Casimir inequalities for a spin-½ Heisenberg strip with three sites, one square and three hexagons per cell

Each cell n ∈ ℤ has spins aₙ, bₙ and cₙ of length ½ (ħ = 1), and

H = Σₙ [aₙ·bₙ + aₙ·cₙ + cₙ·bₙ₊₁ + bₙ·cₙ₊₁ + cₙ·aₙ₊₂].

Bound the ground-state energy per cell, e, in exact rationals by adding angular momenta.

Bounds and percentage ranges are rounded outwards (lower ends down, upper ends up), but a fraction's decimal after ≈ is rounded to the nearest. The gap and percentages come from the printed bounds.

Averaged over n, let x = ⟨aₙ·bₙ⟩, y = ⟨aₙ·cₙ + cₙ·bₙ₊₁⟩/2 and z = ⟨bₙ·cₙ₊₁ + cₙ·aₙ₊₂⟩/2, so that e = x + 2y + 2z. A block here is two groups of spins, with one coupling inside each and one between them. The pairs in a group of total length A add up to [A(A + 1) − Σs(s + 1)]/2, and groups of lengths A ≥ B have a scalar product in [−B(A + 1), AB]. A block's lowest level, averaged over its images under the lattice's symmetries, is a linear inequality on the means, and a linear program combines these.

Single bonds give x ≥ −3/4, y ≥ −3/4 and z ≥ −3/4, so e ≥ −3/4 − 3/2 − 3/2 = −15/4 = −3.75.

Blocks of three spins:
- a₁·(b₁ + c₁) ≥ −½×(1 + 1), so x + y ≥ −1 (the last optimum had −3/2).
- c₁·(a₁ + b₂) ≥ −½×(1 + 1), so y ≥ −1/2 (was −3/4).
- c₂·(b₁ + a₄) ≥ −½×(1 + 1), so z ≥ −1/2 (was −3/4).
Then e = (x + y) + y + 2z ≥ −1 − 1/2 − 1 = −5/2 = −2.5. An optimal point is x = −1/2, y = −1/2, z = −1/2.

Blocks of four spins:
- b₂·(c₁ + a₂ + c₃) ≥ −½×(3/2 + 1), so x + y + z ≥ −5/4 (was −3/2).
- c₁·(a₁ + b₂ + a₃) ≥ −½×(3/2 + 1), so 2y + z ≥ −5/4 (was −3/2).
- c₂·(b₁ + a₂ + a₄) ≥ −½×(3/2 + 1), so y + 2z ≥ −5/4 (was −3/2).
Then e = (x + y + z) + (1/3)(2y + z) + (1/3)(y + 2z) ≥ −5/4 − 5/12 − 5/12 = −25/12 ≈ −2.0833. An optimal point is x = −5/12, y = −5/12, z = −5/12.

Blocks of five spins:
- c₂·(b₁ + a₂ + b₃ + a₄) ≥ −½×(2 + 1), so y + z ≥ −3/4 (was −5/6).
Then e = (x + y + z) + (y + z) ≥ −5/4 − 3/4 = −2. An optimal point is x = −1/2, y = −1/2, z = −1/4. Such blocks of six gain nothing in x, y and z alone.

All two-group blocks of up to six among nine consecutive spins (ordered a₁, b₁, c₁, a₂, …), with 16 unknowns, stay at −2.

From above, take products of blocks in which two groups at full length are coupled to their least total spin. The projection theorem gives the moments, and a bond between blocks has their product. Periods of 1, 2 and 3 cells were searched.
- Single spins, repeated every two cells: point a₁, b₂, c₂ up and b₁, c₁, a₂ down. Then x = −1/4, y = −1/4 and z = −1/4, so e ≤ −5/4 = −1.25.
- Pairs: nothing lower was found.
- Up to five spins, repeated every two cells: couple b₁ + c₁ (spin 1) with a₁ to total spin ½, pointing up, so that, for example, ⟨a₁·b₁⟩ = −1/2, ⟨bᶻ₁⟩ = 1/3 and ⟨aᶻ₁⟩ = −1/6; likewise b₂ + c₂ with a₂, pointing down. Then x = −1/2, y = (−2×1/2 − 2×1/9)/4 = −11/36 and z = (−2×1/9 − 2×1/18)/4 = −1/12, so e ≤ −23/18 ≈ −1.2778.

Numerically, weighted clusters of 13 spins certify e ≥ −1.852 (0.7 s for the best cluster tried), and a matrix-product state of bond dimension 32 certifies e ≤ −1.769 (1 s). The gap between the rational bounds −2 and −23/18 is 0.722, about 41% of |e| ≈ 1.769. By the numerical bounds, the rational lower bound's own error is 20 to 32% of that gap.

The matrix-product state has x = −0.414, y = −0.347 and z = −0.331 (uncertified). Its excess over −2, which includes its own error, is the sum of each inequality's slack times its multiplier:

inequality | slack | multiplier | product
x + y + z ≥ −5/4 | 0.158 | 1 | 0.158
y + z ≥ −3/4 | 0.072 | 1 | 0.072

These products, from the rounded means, add up to 0.230.

With coupling J on the z bonds, e = x + 2y + 2Jz. The inequalities above give:

J | optimal x, y, z | e ≥
0 to 1 | −1/2, −1/2, −1/4 | −3/2 − (1/2)J
1 to 4 | −1/2, −1/4, −1/2 | −1 − J